Enclosing the natural occupation numbers of cis-HCSH

HCSH is a chain H–C–S–H′ with dihedral angle τ (0° is cis), with z pointing from C to S and H in the yz plane on the +y side. It has C–H = 1.11 Å, C–S = 1.64 Å, S–H′ = 1.40 Å, ∠HCS = 112°, ∠H′SC = 111° and τ = 0°. Ĥ is the Coulomb Hamiltonian of 8 electrons (16 more are frozen) in 8 orbitals: 8a′² 9a′² 2a″² 10a′² of Hartree–Fock (RHF) in cc-pVDZ, and the 4 virtual combinations closest to the STO-3G space. Its rounded integrals define a finite-basis problem, not the continuum one. Energies are in mEh, with totals counted from E(RHF) = −436.456 Eh. The Fock levels are 8a′ −630 (34% on S), 9a′ −479 (70% on S), 2a″ −438 (83% on S), 10a′ −374 (79% on C), 3a″ 183 (83% on C), 11a′ 343, 12a′ 511 (50% on C) and 13a′ 625. Percentages are uncertified weights of orbitals on atoms and, below, of vectors in excitations i → a of the RHF determinant (only the largest are listed).

ψ is the lowest of 924 ¹A′ states (in Cs), and n₁ ≥ … ≥ n₈ are the eigenvalues of its spin-summed one-electron density matrix. Given sharp floors L under its energy and β under the next level, bound them from the energies E and occupations of trial states φ: configuration interaction truncated by excitation rank. Bounds are rounded outwards. Widths are taken from the printed bounds; other table entries, intermediate steps and diagnostics use unrounded values.

As an exception, sums of occupations come from their rounded bounds. The margin (±) from Weyl's inequality is rounded up.

The second ¹A′ level (63% 2a″ → 3a″), rounded down, is β = 249. A verified Cholesky factorization of Ĥ − β plus a rank-one term proves that only ψ lies below it (this step needs the whole matrix, and is not timed below). A converged Temple bound gives L ≈ −53.678. By Eckart, the angle between φ and ψ has sin²θ ≤ (E − L)/(β − L). Half of any orbital's occupation is a probability, sin²α, and no measurement separates two states by more than their angle, so α moves by at most θ. By min–max this holds for each n_k.

CISD lies 2.9571 above L, so θ ≤ arcsin √(2.9571/302.678) ≈ 0.09901. Its n₅ = 0.0377 has α = 0.1377, so ψ's lies between 2 sin²(0.1377 − θ) and 2 sin²(0.1377 + θ), in [0.002, 0.110]. Its n₄ = 1.9705 has α = 1.4490, so ψ's lies between 2 sin²(1.4490 − θ) and 2 sin²(1.4490 + θ), in [1.904, 1.999]. Weyl's inequality with the trace distance gives only n₅ = 0.0377 ± 0.198, which does not even prove it positive. The last column divides by the uncertified true n₅ = 0.0463.
φ | dimension | ms to find φ | E − L | θ ≤ | true θ (uncertified) | n₄ of φ | of ψ | n₅ of φ | of ψ | width/n₅
RHF | 1 | <0.1 | 53.7 | 0.435 | 0.24 | 2 | [1.645, 2] | 0 | [0, 0.355] | 7.7
CISD | 87 | 1 | 2.96 | 0.0991 | 0.043 | 1.9705 | [1.904, 1.999] | 0.0377 | [0.002, 0.110] | 2.3
CISDT | 299 | 10 | 1.45 | 0.0694 | 0.027 | 1.9687 | [1.925, 1.994] | 0.0426 | [0.011, 0.092] | 1.7
CISDTQ | 625 | 54 | 0.0531 | 0.0133 | 0.0042 | 1.9658 | [1.958, 1.973] | 0.0461 | [0.038, 0.055] | 0.37
CISDTQ5 | 837 | 130 | 0.00864 | 0.00535 | 0.0016 | 1.9657 | [1.9629, 1.9685] | 0.0463 | [0.0430, 0.0496] | 0.14
CISDTQ56 | 913 | 160 | 0.000163 | 0.000735 | 0.00019 | 1.9657 | [1.96532, 1.96610] | 0.0463 | [0.04584, 0.04673] | 0.019

With CISDTQ56's θ ≤ 0.000735:
occupation | φ's natural orbital | in φ | α | in ψ
n₁ | 73% 9a′ | 1.98360 | 1.48013 | [1.98333, 1.98387]
n₂ | 66% 8a′ | 1.98043 | 1.47172 | [1.98014, 1.98072]
n₃ | 100% 2a″ | 1.96899 | 1.44596 | [1.96863, 1.96936]
n₄ | 90% 10a′ | 1.96571 | 1.43948 | [1.96532, 1.96610]
n₅ | 100% 3a″ | 0.04629 | 0.15272 | [0.04584, 0.04673]
n₆ | 94% 11a′ | 0.02689 | 0.11622 | [0.02655, 0.02724]
n₇ | 69% 12a′ | 0.01963 | 0.09923 | [0.01933, 0.01992]
n₈ | 70% 13a′ | 0.00846 | 0.06507 | [0.00826, 0.00865]

The weak occupations, from n₅ on, add up to [0.0999, 0.1026], while 8 less the others gives [0.0999, 0.1026]. Between 0.02 and 1.98, a common rule for choosing active orbitals, lie n₃ to n₆, and provably no others. Lowering L by 0.1 would widen n₅ to [0.035, 0.058], by 1 to [0.018, 0.088] and by 10 to [0, 0.214].

Varying C–S, with new orbitals, CISDTQ56 gives:
C–S | E − L | β − L | θ ≤ | n₄ of φ | of ψ | n₅ of φ | of ψ
1.40 Å | 7.37×10⁻⁵ | 361 | 0.000453 | 1.9686 (2a″) | [1.96835, 1.96881] | 0.0392 (3a″) | [0.03898, 0.03949]
1.64 Å | 0.000163 | 303 | 0.000735 | 1.9657 (10a′) | [1.96532, 1.96610] | 0.0463 (3a″) | [0.04584, 0.04673]
1.90 Å | 0.000244 | 226 | 0.00104 | 1.9518 (10a′) | [1.9511, 1.9524] | 0.0541 (3a″) | [0.0534, 0.0549]
2.20 Å | 0.000354 | 153 | 0.00153 | 1.9187 (10a′) | [1.9175, 1.9200] | 0.0773 (11a′) | [0.0761, 0.0785]
2.60 Å | 0.000468 | 90 | 0.00229 | 1.8332 (10a′) | [1.8306, 1.8357] | 0.1672 (11a′) | [0.1646, 0.1698]

So n₅ rises at each step from 1.40 Å to 2.60 Å.